Delsarte–Yudin and Cohn–Woo three-point bounds for 19 particles on the sphere S² with the logarithmic repulsion −ln r

N = 19 classical particles lie on the unit sphere in ℝ³, and r is the chord between two. The energy E sums −ln r over all 171 pairs, and E₀ is its minimum.

Bounds are rounded outwards (lower ones down, upper ones up). The percentages that pairs and triples leave or close come from the printed bounds.

With t = x·y = 1 − r²/2, a pair has f(t) = −½ ln(2 − 2t). The zonal polynomials of S² are P₁ = t, P₂ = (3t² − 1)/2, P₃ = (5t³ − 3t)/2, P₄ = (35t⁴ − 30t² + 3)/8, P₅ = (63t⁵ − 70t³ + 15t)/8, P₆ = (231t⁶ − 315t⁴ + 105t² − 5)/16, … By the addition theorem, each structure factor S_k = 1 + (2/19) Σ_pairs P_k(t) is a sum of squares. For h = Σ c_k P_k,
E = 180.5 c₀ − 9.5 h(1) + Σ_pairs (f − h) + 9.5 Σ_(k≥1) c_k S_k,
so E₀ ≥ 180.5 c₀ − 9.5 h(1) if h ≤ f and c₁, c₂, … ≥ 0.

Where should h touch f? The uniform moments are ⟨t^j⟩ = 0, 1/3, 0, 1/5, 0, 1/7, 0, … If S₁ to S_m vanished, a particle's 18 partners would have Σ t^j = 19⟨t^j⟩ − 1 = −1, 16/3, −1, 14/5, −1, 12/7, −1, … up to j = m. Rule m, the Gauss or Radau quadrature for these sums, puts w partners at each root t of a polynomial. As f's derivatives are nonnegative, its Hermite interpolant there is an h ≤ f. Each has c_k ≥ 0, and proves E₀ ≥ 9.5 Σ w f. The last column is the rule's own 1 + Σ w P_(m+1)(t), which no real configuration can make negative. All entries are calculated from the unrounded t and w.
m | polynomial | t (w) | f(t) | lower bound | S_(m+1)
1 | 18t + 1 | −1/18 (18) | −0.3736 | −63.9 | −7.9
2 | (t + 1)(51t − 13) | −1 (4.45), 0.255 (13.55) | −0.6931, −0.1995 | −55.00 | −8.1
3 | 45t² + 6t − 13 | −0.608 (8.82), 0.475 (9.18) | −0.5842, −0.02446 | −51.06 | −4.9
4 | (t + 1)(65t² − 14t − 13) | −1 (1.92), −0.352 (8.92), 0.568 (7.16) | −0.6931, −0.4975, 0.07273 | −49.867 | −4.3
5 | 50t³ + 15t² − 24t − 3 | −0.804 (4.6), −0.120 (7.62), 0.624 (5.79) | −0.6416, −0.4031, 0.1422 | −49.378 | −1.9
6 | (t + 1)(245t³ + 15t² − 105t − 3) | −1 (0.89), −0.672 (4.98), −0.029 (6.77), 0.639 (5.36) | −0.6931, −0.6036, −0.3606, 0.1632 | −49.2860 | 0.95
At m = 7, 105t⁴ + 140t³ − 30t² − 60t − 3 has a root outside (−1, 1). Rule 6 has S₈ = 6.8, S₉ = −0.86, S₁₀ = −0.66, S₁₁ = 0.30, S₁₂ = 1.0. Imposing S_k ≥ 0 up to k = 22 gives −49.2737.

For an explicit h of degree 5, round the nodes to −0.8, −0.8, −0.1, −0.1, 0.6, 0.6 (doubled where h is tangent). Calculated unrounded and shown to 5 decimals, f's divided differences are
order 0: −0.64047, −0.64047, −0.39423, −0.39423, 0.11157, 0.11157
order 1: 0.27778, 0.35177, 0.45455, 0.72257, 1.25
order 2: 0.1057, 0.14682, 0.3829, 0.75347
order 3: 0.05875, 0.16862, 0.52939
order 4: 0.07848, 0.25769
order 5: 0.12801
h = −0.64047 + 0.27778(t + 0.8) + 0.1057(t + 0.8)² + 0.05875(t + 0.8)²(t + 0.1) + 0.07848(t + 0.8)²(t + 0.1)² + 0.12801(t + 0.8)²(t + 0.1)²(t − 0.6)
= −0.34683 + 0.49496t + 0.22563t² + 0.18594t³ + 0.23209t⁴ + 0.12801t⁵
= −0.2252 + 0.66138 P₁ + 0.28304 P₂ + 0.13127 P₃ + 0.05305 P₄ + 0.01625 P₅.
Here f − h = (t + 0.8)²(t + 0.1)²(t − 0.6)² f⁽⁶⁾(ξ)/720 ≥ 0, h(1) = 0.9198 and E₀ ≥ −49.39.

Could real particles follow rule 6? Call its shells A, B, C, D. The polynomials ℓ_a = Σ ℓ_ak P_k that are 1 on shell a and 0 on the others are −0.0156 − 0.3281 P₁ − 0.0781 P₂ − 0.7656 P₃, 0.403 − 0.1045 P₁ + 0.9377 P₂ + 1.4453 P₃, 0.2043 − 0.4869 P₁ − 1.6495 P₂ − 0.9584 P₃, 0.4083 + 0.9195 P₁ + 0.7899 P₂ + 0.2787 P₃. Sums of their products would be uniform averages, so a pair in shell c, at t, would carry 19 Σ ℓ_ak ℓ_bk P_k(t)/n_k − ℓ_a(1)δ_bc − ℓ_b(1)δ_ac triangles with the other sides a and b, where n_k = 1, 3, 5, 7 counts harmonics. The table uses the unrounded t and ℓ, and takes each triangle on one of its sides.
ab on c | Gram determinant | count
AA on A | −4 | 0.13
AB on A | −2.795 | −0.293
AC on A | −1.058 | 0.316
AD on A | −0.13 | −0.262
BB on A | −1.806 | 0.689
BC on A | −0.491 | −0.876
BD on A | −0.001 | 5.457
CC on A | −0.003 | 7.138
CD on A | −0.373 | 0.194
DD on A | −1.634 | −0.027
BB on B | −0.961 | −0.317
BC on B | 0.07 | 2.259
BD on B | 0.266 | 1.911
CC on B | 0.546 | 2.239
CD on B | 0.164 | 2.432
DD on B | −0.818 | 0.042
CC on C | 0.998 | 1.48
CD on C | 0.591 | 1.708
DD on C | 0.159 | 1.841
DD on D | 0.297 | 2.001
The count is negative for AB on A, AD on A, BC on A, DD on A and BB on B. The count is positive, although a negative determinant forbids the triangle, for AA on A, AC on A, BB on A, BD on A, CC on A, CD on A and DD on B.

For three distinct particles x, y, z let u = x·y, v = x·z, p = y·z − uv and q = (1 − u²)(1 − v²). The zonal polynomials of the azimuths about x become Q₀ = 1, Q₁ = p, Q₂ = 2p² − q, Q₃ = 4p³ − 3pq, Q₄ = 8p⁴ − 8p²q + q², Q₅ = 16p⁵ − 20p³q + 5pq², … Averaged over triples, M_k[i, j] = 17⟨u^i v^j Q_k⟩ + ⟨u^(i+j) (1 − u²)^k⟩ is positive semidefinite, by the same addition theorem, and the Gram determinant requires q ≥ p². A semidefinite program adds this up to total degree D, and interval arithmetic verifies its bound.
D | moments | nearest shells t (w) with w > 0.06, uncertified | lower bound | seconds
12 | 101 | …, −0.87 (0.7), −0.67 (4.2), −0.16 (3.2), 0.06 (4), 0.64 (5.2) | −49.2736 | 1.8
14 | 146 | …, −0.18 (2.4), 0.03 (4.5), 0.34 (0.3), 0.63 (4.4), 0.69 (0.8) | −49.2602 | 2.7
16 | 203 | …, −0.15 (3.3), 0.07 (3.6), 0.5 (0.6), 0.65 (4.6), 0.74 (0.1) | −49.2466 | 11

The best of 1000 numerical descents has, numerically, the point group C2v and 7 kinds of site, with t from −0.99 to 0.713. Its verified energy gives −49.2466 ≤ E₀ ≤ −49.1998. Random positions average −33.03, so the correlation energy (the amount that the upper bound saves) is 16.17. Pairs alone leave 0.46% of the correlation energy. Triples close 0.1% of that at D = 12, 18.3% at D = 14 and 36.7% at D = 16, leaving 0.29%.

At D = 16 the gain over pairs (uncertified) falls to 22% without M₁, 42% without M₂, 37% without M₃, 86% without M₄ and 79% without M₅. It stays above 95% without any one of q ≥ p² and M₀. These tests don't cover the other constraints. S₁ to S₁₀ are 0, 0.00035, 0, 0.00073, 0.00017, 0.10, 1.7, 4.5, 0.48, 0 in the relaxed optimum (where 0 means under 10⁻⁴) and 0, 0.00065, 0.0023, 0.013, 0.019, 0.14, 2.1, 3.5, 0.78, 0.17 in the trial. On the trial, the certificate's slack comes from penalized triangles (54%), M₁ (13%), M₀ (9%), M₂ (8%), M₃ (6%) and smaller terms (10%). No pair's slack can exceed the gap, so interval bounds on it show that a ground state has every r ≥ 0.34.